Quantum bond vibrations in a C₁₇H₁₃⁻ skeleton with three seven-membered rings

In a Su–Schrieffer–Heeger model without Coulomb terms, 18 π electrons in all, each of spin ½, move on 17 carbon atoms, bonded along 1–2–3–4–5–6–7–8–9–10–11–12–1, 3–9, 6–17–16–15–14–13–7. The one-electron matrix h has −t on each of the 19 bonds, and each t is the coordinate of its own untruncated oscillator, with the potential (t − 1)²/κ and the quantum ω. In units of an unstrained bond's hopping, κ = 1 and ω = 0.05. Enclose the ground energy E, counted from the free oscillators' zero-point energy.

Bounds are rounded outwards (lower ones down, upper ones up), and both terms of a bond's energy are rounded so as to lower it. The tables' gaps come from the printed numbers.

At t = 1, det(x + h) = (x² − x − 1)(x³ + x² − 2x − 1)(x⁵ − 6x³ + 7x + 1)(x⁷ − 9x⁵ + 22x³ − 2x² − 13x + 2). The occupied Hückel levels are −2.371, −2.057, −1.618, −1.548, −1.369, −1.247, −0.911, −0.156, 0.145, which before rounding give −22.261. A Lewis structure that doubles 1–12, 3–9, 4–5, 6–17, 7–8, 10–11, 13–14, 15–16, at t = 2, gives E ≤ −8·3 = −24.

At any geometry the electrons' energy is at least −tr|X| + μ, with X = h − μ, and tr|X| ≤ tr(A + XA⁻¹X)/2 for every matrix A > 0. That is quadratic in the t's, so H lies above a set of softened harmonic oscillators. For μ = 0 and a diagonal A, each atom adds −A/2. A bond gains −ct², with c the mean of 1/A on its two atoms, and its ground energy is −c/(1 − κc) + (ω/2)(√(1 − κc) − 1).
A = 2.5, as in McClelland's bound, gives E ≥ −17·1.25 − 19(0.6667 + 0.0057) = −34.0256. Better, take A = 2.4 on the 13 atoms with two bonds and 2.8 on the four atoms with three bonds:
nine bonds of type 2–2: c = 5/12, 1 − κc = 7/12, energy −0.7143 − 0.006
eight bonds of type 2–3: c = 65/168, 1 − κc = 103/168, energy −0.6311 − 0.0055
two bonds of type 3–3: c = 5/14, 1 − κc = 9/14, energy −0.5556 − 0.005
So E ≥ −(13·2.4 + 4·2.8)/2 − 9·0.7203 − 8·0.6366 − 2·0.5606 = −33.8967.

From above, relaxing the bonds to t = 1 + κp, with p the bond order, moves the levels to −3.67, −3.23, −2.63, −2.54, −2.17, −2.01, −1.47, −0.15, −0.05, at an elastic cost of 6.844. From the unrounded levels, that determinant gives E ≤ −29.012, and mixing in states with one phonon and one electron–hole pair gives E ≤ −29.061 (40 ms). The unrounded levels' HOMO–LUMO gap goes from 0.300 to 0.884. The tables give upper minus lower bound relative to the upper bound's gain over Hückel, here 6.800. The choice A = |X|, with μ at the Fermi level, makes the inequality exact at one geometry. At the relaxed one its diagonal is 2.12, 2.05, 2.35, 2.05, 2.05, 2.35, 2.39, 1.96, 2.39, 1.99, 2.14, 2.05, 1.99, 2.14, 2.05, 2.12, 2.05. The first two rows are worked above, and the last bound is a separate certificate with a full matrix A.
A | E ≥ | gap
a number | −34.0256 | 73%
by number of bonds | −33.8967 | 71%
|X| with every t ≈ 1.58 | no bound: the oscillators are unstable | undefined
|X| at the relaxed geometry | no bound: the oscillators are unstable | undefined
optimized (0.5 s) | −29.319 | 3.8%

The optimized A leaves frequencies of 0.04 to 0.79 times ω. Against the determinant it loses 0.307, 21% of that in the potential's minimum and 79% in zero-point energy, while the phonon admixture gains 0.049. Uncertified:
bonds | Hückel p | relaxed t | mean t in the lower bound
1–2, 16–17 | 0.70 | 1.77 | 1.68
1–12, 15–16 | 0.57 | 1.50 | 1.57
2–3, 6–17 | 0.52 | 1.46 | 1.53
3–4, 5–6 | 0.64 | 1.73 | 1.62
3–9, 6–7 | 0.37 | 1.30 | 1.34
4–5 | 0.57 | 1.49 | 1.60
7–8, 8–9 | 0.59 | 1.59 | 1.59
7–13, 9–10 | 0.61 | 1.65 | 1.58
10–11, 13–14 | 0.60 | 1.56 | 1.62
11–12, 14–15 | 0.68 | 1.73 | 1.64

one change | range of relaxed t | E ≥, relaxed A | E ≥, optimized A | E ≤ | gap
ω = 0.03 | as above | unstable | −29.222 | −29.042 | 2.7%
ω = 0.3 | as above | unstable | −30.403 | −29.259 | 16%
ω = 0.5 | as above | unstable | −31.140 | −29.384 | 25%
ω = 1 | as above | unstable | −32.747 | −29.629 | 42%
κ = 0.1 | 1.04 to 1.07 | −22.967 | −22.966 | −22.937 | 4.3%
κ = 0.2 | 1.07 to 1.14 | −23.670 | −23.669 | −23.613 | 4.1%
κ = 0.3 | 1.10 to 1.22 | −24.373 | −24.370 | −24.290 | 3.9%
κ = 1.2 | 1.35 to 1.95 | unstable | −30.790 | −30.439 | 4.3%
κ = 1.5 | 1.42 to 2.24 | unstable | −33.048 | −32.529 | 5.1%